Quantum Max Cut on a 4-regular graph with 11 vertices and 22 edges

On 11 qubits, hᵢⱼ = (1 − SWAPᵢⱼ)/2 projects on a singlet. Bound the top eigenvalue λ of Σ hᵢⱼ over the 22 edges 1–2, 1–4, 1–5, 1–6, 2–3, 2–7, 2–8, 3–4, 3–8, 3–9, 4–5, 4–11, 5–6, 5–10, 6–7, 6–10, 7–8, 7–11, 8–9, 9–10, 9–11, 10–11.

Bounds are rounded outwards (lower ones down, upper ones up). Percentages come from the printed bounds, and the share of λ that the matching achieves is rounded down.

Any state's score bounds λ from below. A maximum cut, {1,3,5,7,8,10,11} | {2,4,6,9}, misses 1–5, 3–8, 5–10, 7–8, 7–11, 10–11, and scores 16/2 as a product state. Singlets on the matching 2–8, 3–9, 4–11, 5–10, 6–7 leave 1/4 on the other edges, and score 5 + 17/4 = 9.25.

From above, a star of d edges has Σh ≤ (d+1)/2, so the positive parts of 2⟨h⟩ − 1 form a fractional matching. Its dual, yᵢ + yⱼ ≥ 1 with y = 1/2 on every vertex, gives λ ≤ (22 + 5.5)/2 = 13.75.

Squares of Hermitian operators are nonnegative, and expand by h² = h and {hᵢⱼ, hᵢₖ} = (hᵢⱼ + hᵢₖ − hⱼₖ)/2. Images are under (1 2)(3 6)(4 7)(5 8)(9 10).
  (8 − 3h₁,₂ − 2h₁,₄ − 4h₁,₅ − 5h₁,₆)² = 64 − 22.5h₁,₂ − 16h₁,₄ − 28h₁,₅ − 32.5h₁,₆ − 3h₂,₄ − 6h₂,₅ − 7.5h₂,₆ − 4h₄,₅ − 5h₄,₆ − 10h₅,₆, weight 17, 2 images
  (10 − 2h₁,₄ − 5(h₃,₄ + h₄,₁₁) − 4h₄,₅)² = 100 − 22h₁,₄ − 47.5(h₃,₄ + h₄,₁₁) − 40h₄,₅ − 5(h₁,₃ + h₁,₁₁) − 4h₁,₅ − 10(h₃,₅ + h₅,₁₁) − 12.5h₃,₁₁, weight 12, 2 images
  (8 − 5h₁,₆ − h₅,₆ − 4h₆,₇ − 3h₆,₁₀)² = 64 − 35h₁,₆ − 9h₅,₆ − 30h₆,₇ − 24h₆,₁₀ − 2.5h₁,₅ − 10h₁,₇ − 7.5h₁,₁₀ − 2h₅,₇ − 1.5h₅,₁₀ − 6h₇,₁₀, weight 6, 2 images
  (3 − (h₃,₉ + h₉,₁₀ + h₉,₁₁) − 2h₈,₉)² = 9 − 3(h₃,₉ + h₉,₁₀ + h₉,₁₁) − 5h₈,₉ − (h₃,₈ + h₈,₁₀ + h₈,₁₁) − 0.5(h₃,₁₀ + h₃,₁₁ + h₁₀,₁₁), weight 44, 2 images
  (10 − 5(h₄,₁₁ + h₇,₁₁) − 3(h₉,₁₁ + h₁₀,₁₁))² = 100 − 47.5(h₄,₁₁ + h₇,₁₁) − 31.5(h₉,₁₁ + h₁₀,₁₁) − 12.5h₄,₇ − 7.5(h₄,₉ + h₄,₁₀ + h₇,₉ + h₇,₁₀) − 4.5h₉,₁₀, weight 4
  (3 − 2(h₁,₄ + h₁,₅ + h₄,₅))² = 9 − 6(h₁,₄ + h₁,₅ + h₄,₅), weight 37, 2 images
  (3 − 2(h₃,₈ + h₃,₉ + h₈,₉))² = 9 − 6(h₃,₈ + h₃,₉ + h₈,₉), weight 82, 2 images
  (3 − 2(h₉,₁₀ + h₉,₁₁ + h₁₀,₁₁))² = 9 − 6(h₉,₁₀ + h₉,₁₁ + h₁₀,₁₁), weight 80
The weighted sum is ≥ 0, with constant 2×17×64 + 2×12×100 + 2×6×64 + 2×44×9 + 4×100 + 2×37×9 + 2×82×9 + 80×9 = 9398. Dropping non-edges, each coefficient of −h should reach 761:
  1–2: 2×17×22.5 = 765
  1–4, 2–7: 17×16 + 12×22 + 37×6 = 758, short by 3 each
  1–5, 2–8: 17×28 + 12×4 + 6×2.5 + 37×6 = 761
  1–6, 2–3: 17×32.5 + 6×35 = 762.5
  3–4, 6–7: 12×47.5 + 6×30 = 750, short by 11 each
  3–8, 5–6: 17×10 + 6×9 + 44×1 + 82×6 = 760, short by 1 each
  3–9, 6–10: 6×24 + 44×3 + 82×6 = 768
  4–5, 7–8: 17×4 + 12×40 + 37×6 = 770
  4–11, 7–11: 12×47.5 + 4×47.5 = 760, short by 1 each
  5–10, 8–9: 6×1.5 + 44×5 + 82×6 = 721, short by 40 each
  9–10: 2×44×3 + 4×4.5 + 80×6 = 762
  9–11, 10–11: 44×3 + 44×0.5 + 4×31.5 + 80×6 = 760, short by 1 each
Since h ≤ 1, λ ≤ (9398 + 114)/761 < 12.4994.

Diagonalization certifies 11.0524 ≤ λ ≤ 11.0525. Measured from the lower end, the stars are 24% off and these squares 13%. At level k of a hierarchy, a semidefinite program finds the best sum of squares of degree-k polynomials in Paulis or swaps:
  Pauli level 1 (30 moments): λ ≤ 15.2930, 38% off
  swap level 1 (540 moments, 0.1 s): λ ≤ 11.6112, 5.1% off
  Pauli level 2 (540 moments, 0.5 s): λ ≤ 11.4300, 3.4% off

Uncertified ⟨h⟩ at swap level 1 (in brackets, the top eigenstate), for one edge of each symmetry class: 0.66 (0.75) on 1–2, 0.42 (0.50) on 1–4, 0.46 (0.36) on 1–5, 0.63 (0.53) on 1–6, 0.65 (0.72) on 3–4, 0.24 (0.12) on 3–8, 0.53 (0.55) on 3–9, 0.54 (0.46) on 4–5, 0.60 (0.52) on 4–11, 0.69 (0.73) on 5–10, 0.40 (0.26) on 9–10, 0.52 (0.54) on 9–11. The relaxation puts 17.846 on the 55 pairs within {1…11}, where a total spin ≥ 1/2 allows (11 − 1)(11 + 3)/8 = 17.5. That constraint alone gives 11.4733, closing 25% of the gap.

Total spin 11/2 scores 0. For each lower total spin S, the top eigenvalue, and its bound from swap level 1 with ⟨hS²⟩ = S(S+1)⟨h⟩ imposed:
  S = 9/2, irrep [10,1], dimension 11 − 1 = 10: x/2 ≈ 3.298, where x⁴ − 17x³ + 100x² − 235x + 185 = 0; bound 3.470
  S = 7/2, irrep [9,2], dimension 55 − 11 = 44: 6.163; bound 6.554
  S = 5/2, irrep [8,3], dimension 165 − 55 = 110: 8.495; bound 8.905
  S = 3/2, irrep [7,4], dimension 330 − 165 = 165: 10.111; bound 10.538
  S = 1/2, irrep [6,5], dimension 462 − 330 = 132: 11.052; bound 11.470
Only S = 1/2 has a bound reaching λ.

By the printed squares alone, the matching achieves 9.25/12.4994 ≥ 74.0% of λ.